Bounds on the charge dispersion of a superconducting island with Josephson energy −10 cos φ + 5 cos 2φ + 0.4 cos 4φ

A superconducting island has H = 4(n − g)² + V in units of its charging energy e²/2C, with V = −10 cos φ + 5 cos 2φ + 0.4 cos 4φ. The phase φ has period 2π, and n = −i d/dφ counts Cooper pairs, with no cut-off. The offset charge is g. V has local minima of −7.75 at φ ≈ ±0.970; a local maximum of −4.60 at φ = 0; a local maximum of 15.4 at φ = π. Bound the charge dispersion, Δ, which is the ground energy at g = ½ minus that at g = 0.

Bounds, including derived ones, are rounded outwards (lower ones down, upper ones up). The relative width of Δ's interval comes from the printed numbers.

Gauging g away makes ψ periodic at g = 0 and antiperiodic at g = ½. Let E₀ be the lowest periodic level, and E₊ and E₋ the lowest even and odd antiperiodic ones, so that Δ = min(E₊, E₋) − E₀. In z = cos φ, V = 3.2z⁴ + 6.8z² − 10z − 4.6. Each of these states has the sign of a known function G, so μₜ = ∫zᵗ Gψ dφ are moments of a positive measure (Handy and Bessis). Write (H − E)Gh = GR, with primes for d/dz. Then ∫GRψ = 0 for h = zᵗ is their recursion, and their Hankel minors are nonnegative.
For E₀, with G = 1 and μ₀ = 1:
  R = (4z² − 4)h″ + 4zh′ + (3.2z⁴ + 6.8z² − 10z − 4.6 − E)h
  3.2μₜ₊₄ + 6.8μₜ₊₂ − 10μₜ₊₁ + [0.2(20t² − 23) − E]μₜ − 4t(t − 1)μₜ₋₂ = 0
  μ₄ = (23 + 5E + 50μ₁ − 34μ₂)/16
  μ₅ = (3μ₁ + 5Eμ₁ + 50μ₂ − 34μ₃)/16
  μ₆ = (−71 − 85E − 850μ₁ + 122μ₂ + 40Eμ₂ + 400μ₃)/128
  μ₂μ₄ − μ₃² = (23μ₂ + 5Eμ₂ + 50μ₁μ₂ − 34μ₂² − 16μ₃²)/16 ≥ 0
For E₊, with G = cos(φ/2) and μ₀ = 1:
  R = (4z² − 4)h″ + (8z − 4)h′ + (3.2z⁴ + 6.8z² − 10z − 3.6 − E)h
  3.2μₜ₊₄ + 6.8μₜ₊₂ − 10μₜ₊₁ + [0.4(10t² + 10t − 9) − E]μₜ − 4tμₜ₋₁ − 4t(t − 1)μₜ₋₂ = 0
  μ₄ = (18 + 5E + 50μ₁ − 34μ₂)/16
  μ₅ = (20 − 22μ₁ + 5Eμ₁ + 50μ₂ − 34μ₃)/16
  μ₆ = (14 − 85E − 530μ₁ − 238μ₂ + 40Eμ₂ + 400μ₃)/128
  μ₂μ₄ − μ₃² = (18μ₂ + 5Eμ₂ + 50μ₁μ₂ − 34μ₂² − 16μ₃²)/16 ≥ 0
For E₋, with G = sin(φ/2) and μ₀ = 1:
  R = (4z² − 4)h″ + (8z + 4)h′ + (3.2z⁴ + 6.8z² − 10z − 3.6 − E)h
  3.2μₜ₊₄ + 6.8μₜ₊₂ − 10μₜ₊₁ + [0.4(10t² + 10t − 9) − E]μₜ + 4tμₜ₋₁ − 4t(t − 1)μₜ₋₂ = 0
  μ₄ = (18 + 5E + 50μ₁ − 34μ₂)/16
  μ₅ = (−20 − 22μ₁ + 5Eμ₁ + 50μ₂ − 34μ₃)/16
  μ₆ = (14 − 85E − 1170μ₁ − 238μ₂ + 40Eμ₂ + 400μ₃)/128
  μ₂μ₄ − μ₃² = (18μ₂ + 5Eμ₂ + 50μ₁μ₂ − 34μ₂² − 16μ₃²)/16 ≥ 0

An h with R > 0 contradicts this, and so excludes E. For G = 1 and E = −4.6,
  h = z⁸ + 100z⁷ + 100z⁶ − 340z⁵ − 1500z⁴ − 4490z³ − 8z² + 19890z + 18738
  h′ = 8z⁷ + 700z⁶ + 600z⁵ − 1700z⁴ − 6000z³ − 13470z² − 16z + 19890
  h″ = 56z⁶ + 4200z⁵ + 3000z⁴ − 6800z³ − 18000z² − 26940z − 16
  R = 3.2z¹² + 320z¹¹ + 326.8z¹⁰ − 418z⁹ − 4864z⁸ + 1920z⁷ + 7350.4z⁶ − 2684z⁵ − 3192.8z⁴ + 892z³ + 390.4z² − 60z + 64
R is positive for −1 < z < 1, with minimum 43 at z ≈ 0.700. As h > 0 too, the local energy E + R/h exceeds E, and E₀ > −4.6 (Barta).
For G = 1 and E = −4.595,
  h = −z⁸ − 100z⁷ − 100z⁶ + 340z⁵ + 1500z⁴ + 4480z³ + 4z² − 19863z − 18692
  h′ = −8z⁷ − 700z⁶ − 600z⁵ + 1700z⁴ + 6000z³ + 13440z² + 8z − 19863
  h″ = −56z⁶ − 4200z⁵ − 3000z⁴ + 6800z³ + 18000z² + 26880z + 8
  R = −3.2z¹² − 320z¹¹ − 326.8z¹⁰ + 418z⁹ + 4864.005z⁸ − 1951.5z⁷ − 7362.7z⁶ + 2700.7z⁵ + 3405.3z⁴ − 1050.8z³ − 411.62z² + 47.315z + 61.46
R is positive for −1 < z < 1, with minimum 13 at z ≈ −0.863. Here h < 0, so the local energy E + R/h is below E, and E₀ < −4.595.
For G = cos(φ/2) and E = −4.574,
  h = z⁶ − 0.6z⁵ − 4.4z⁴ − 16z³ − 19.8z² + 67.5z + 114.97
  h′ = 6z⁵ − 3z⁴ − 17.6z³ − 48z² − 39.6z + 67.5
  h″ = 30z⁴ − 12z³ − 52.8z² − 96z − 39.6
  R = 3.2z¹⁰ − 1.92z⁹ − 7.28z⁸ − 65.28z⁷ + 81.694z⁶ + 54.6156z⁵ − 71.0216z⁴ − 8.184z³ + 15.5108z² − 1.555z + 0.38078
R is positive for −1 < z < 1, with minimum 0.039 at z ≈ 0.690. Also h > 0, so E₊ > −4.574.
For G = cos(φ/2) and E = −4.564,
  h = −z⁶ + 0.4z⁵ + 5z⁴ + 17z³ + 21.2z² − 72.4z − 122.6
  h′ = −6z⁵ + 2z⁴ + 20z³ + 51z² + 42.4z − 72.4
  h″ = −30z⁴ + 8z³ + 60z² + 102z + 42.4
  R = −3.2z¹⁰ + 1.28z⁹ + 9.2z⁸ + 67.12z⁷ − 71.124z⁶ − 93.6944z⁵ + 98.66z⁴ + 16.068z³ − 24.4432z² − 0.5936z + 1.8136
R is positive for −1 < z < 1, with minimum 0.053 at z ≈ 0.443. Here h < 0, so the local energy E + R/h is below E, and E₊ < −4.564.
Together these prove 0.021 < E₊ − E₀ < 0.036. The table has the best bounds found as more moments are used, each with an exactly checked h. Diagonalization guides the search for E.

moments up to | E₀ | E₊ | E₋ | Δ | seconds
z⁴ | [−7.8, 15.5] | [−6.8, 16.5] | [−6.8, 16.5] | ≤ 24.3 | 0.09
z⁶ | [−6.3, −2.5] | [−5.7, −3.5] | [−1.4, 2.9] | ≤ 2.8 | 0.08
z⁸ | [−4.627, −4.568] | [−4.592, −4.548] | [−0.37, −0.12] | ≤ 0.079 | 0.09
z¹⁰ | [−4.607, −4.587] | [−4.5728, −4.5660] | [−0.270, −0.252] | [0.0142, 0.0410] | 0.1
z¹² | [−4.59718, −4.59705] | [−4.56992, −4.56979] | [−0.25978, −0.25955] | [0.02713, 0.02739] | 0.2
z¹⁶ | [−4.59711956, −4.59711940] | [−4.56985177, −4.56985168] | [−0.25965977, −0.25965970] | [0.02726763, 0.02726788] | 0.3

The last interval for Δ has a width of 9.2×10⁻⁶ times its midpoint. At g = ½ the ground state is even about φ = 0 in this gauge, and the first excitation energy lies in [4.31019191, 4.31019207].

The same method gives Δ as the capacitance is scaled, with V and the unit of energy kept.

factor | Δ
0.5 | [0.236905, 0.236969]
1 | [0.02726763, 0.02726788]
2 | [0.0015991, 0.0016012]
3 | [0.0002028915, 0.0002028975]